Quantum bond vibrations in a C₁₆H₁₂²⁺ skeleton with one four-membered ring, one five-membered ring and one seven-membered ring

In a Su–Schrieffer–Heeger model without Coulomb terms, 14 π electrons in all, each of spin ½, move on 16 carbon atoms, bonded along 1–2–3–4–5–6–7–8–9–10–11–12–13–10, 3–16–15–14–4, 5–11. The one-electron matrix h has −t on each of the 18 bonds, and each t is the coordinate of its own untruncated oscillator, with the potential (t − 1)²/κ and the quantum ω. In units of an unstrained bond's hopping, κ = 1 and ω = 0.2. Enclose the ground energy E, counted from the free oscillators' zero-point energy.

Bounds are rounded outwards (lower ones down, upper ones up), and both terms of a bond's energy are rounded so as to lower it. The tables' gaps come from the printed numbers.

At t = 1, det(x + h) = x(x¹⁵ − 18x¹³ + 126x¹¹ − 2x¹⁰ − 438x⁹ + 20x⁸ + 801x⁷ − 66x⁶ − 749x⁵ + 92x⁴ + 321x³ − 58x² − 48x + 12). The occupied Hückel levels are −2.466, −2.168, −1.627, −1.430, −1.252, −0.714, −0.447, which before rounding give −20.210. A Lewis structure that doubles 1–2, 3–16, 4–5, 6–7, 8–9, 10–13, 11–12, at t = 2, gives E ≤ −7·3 = −21.

At any geometry the electrons' energy is at least −tr|X| − 2μ, with X = h − μ, and tr|X| ≤ tr(A + XA⁻¹X)/2 for every matrix A > 0. That is quadratic in the t's, so H lies above a set of softened harmonic oscillators. For μ = 0 and a diagonal A, each atom adds −A/2. A bond gains −ct², with c the mean of 1/A on its two atoms, and its ground energy is −c/(1 − κc) + (ω/2)(√(1 − κc) − 1).
A = 2.5, as in McClelland's bound, gives E ≥ −16·1.25 − 18(0.6667 + 0.0226) = −32.4074. Better, take A = 1.9 on the one atom with one bond, 2.4 on the ten atoms with two bonds and 2.8 on the five atoms with three bonds:
one bond of type 1–2: c = 215/456, 1 − κc = 241/456, energy −0.8922 − 0.0274
six bonds of type 2–2: c = 5/12, 1 − κc = 7/12, energy −0.7143 − 0.0237
seven bonds of type 2–3: c = 65/168, 1 − κc = 103/168, energy −0.6311 − 0.0217
four bonds of type 3–3: c = 5/14, 1 − κc = 9/14, energy −0.5556 − 0.0199
So E ≥ −(1·1.9 + 10·2.4 + 5·2.8)/2 − 1·0.9196 − 6·0.738 − 7·0.6528 − 4·0.5755 = −32.1692.

From above, relaxing the bonds to t = 1 + κp, with p the bond order, moves the levels to −3.73, −3.30, −2.60, −2.30, −2.04, −1.41, −1.02, at an elastic cost of 6.465. From the unrounded levels, that determinant gives E ≤ −26.316, and mixing in states with one phonon and one electron–hole pair gives E ≤ −26.482 (20 ms). The unrounded levels' HOMO–LUMO gap goes from 0.140 to 0.632. The tables give upper minus lower bound relative to the upper bound's gain over Hückel, here 6.272. The choice A = |X|, with μ at the Fermi level, makes the inequality exact at one geometry. At the relaxed one its diagonal is 1.53, 2.30, 2.14, 2.37, 2.45, 2.12, 2.20, 2.16, 2.18, 2.32, 2.25, 2.04, 2.02, 1.96, 2.04, 2.11. The first two rows are worked above, and the last bound is a separate certificate with a full matrix A.
A | E ≥ | gap
a number | −32.4074 | 94%
by number of bonds | −32.1692 | 91%
|X| with every t ≈ 1.55 | no bound: the oscillators are unstable | undefined
|X| at the relaxed geometry | no bound: the oscillators are unstable | undefined
optimized (50 ms) | −27.423 | 15%

The optimized A leaves frequencies of 0.15 to 0.81 times ω. Against the determinant it loses 1.107, 28% of that in the potential's minimum and 72% in zero-point energy, while the phonon admixture gains 0.166. Uncertified:
bonds | Hückel p | relaxed t | mean t in the lower bound
1–2 | 0.84 | 1.71 | 1.83
2–3 | 0.48 | 1.64 | 1.46
3–4 | 0.35 | 1.26 | 1.38
3–16 | 0.69 | 1.36 | 1.54
4–5 | 0.58 | 1.35 | 1.49
4–14 | 0.56 | 1.86 | 1.54
5–6 | 0.51 | 1.56 | 1.51
5–11 | 0.46 | 1.64 | 1.51
6–7 | 0.70 | 1.68 | 1.68
7–8 | 0.57 | 1.63 | 1.57
8–9 | 0.66 | 1.62 | 1.64
9–10 | 0.61 | 1.67 | 1.61
10–11 | 0.41 | 1.57 | 1.44
10–13 | 0.41 | 1.15 | 1.32
11–12 | 0.48 | 1.17 | 1.36
12–13 | 0.58 | 1.94 | 1.71
14–15 | 0.70 | 1.25 | 1.58
15–16 | 0.54 | 1.88 | 1.60

one change | range of relaxed t | E ≥, relaxed A | E ≥, optimized A | E ≤ | gap
ω = 0.03 | as above | unstable | −26.725 | −26.344 | 6.2%
ω = 0.3 | as above | unstable | −27.808 | −26.550 | 20%
ω = 0.5 | as above | unstable | −28.518 | −26.669 | 29%
ω = 1 | as above | unstable | −30.072 | −26.902 | 47%
κ = 0.1 | 1.03 to 1.09 | −21.023 | −20.987 | −20.832 | 25%
κ = 0.2 | 1.07 to 1.17 | −21.822 | −21.726 | −21.454 | 22%
κ = 0.3 | 1.10 to 1.26 | unstable | −22.451 | −22.076 | 20%
κ = 1.2 | 1.17 to 2.14 | unstable | −28.849 | −27.796 | 14%
κ = 1.5 | 1.18 to 2.44 | unstable | −31.001 | −29.780 | 13%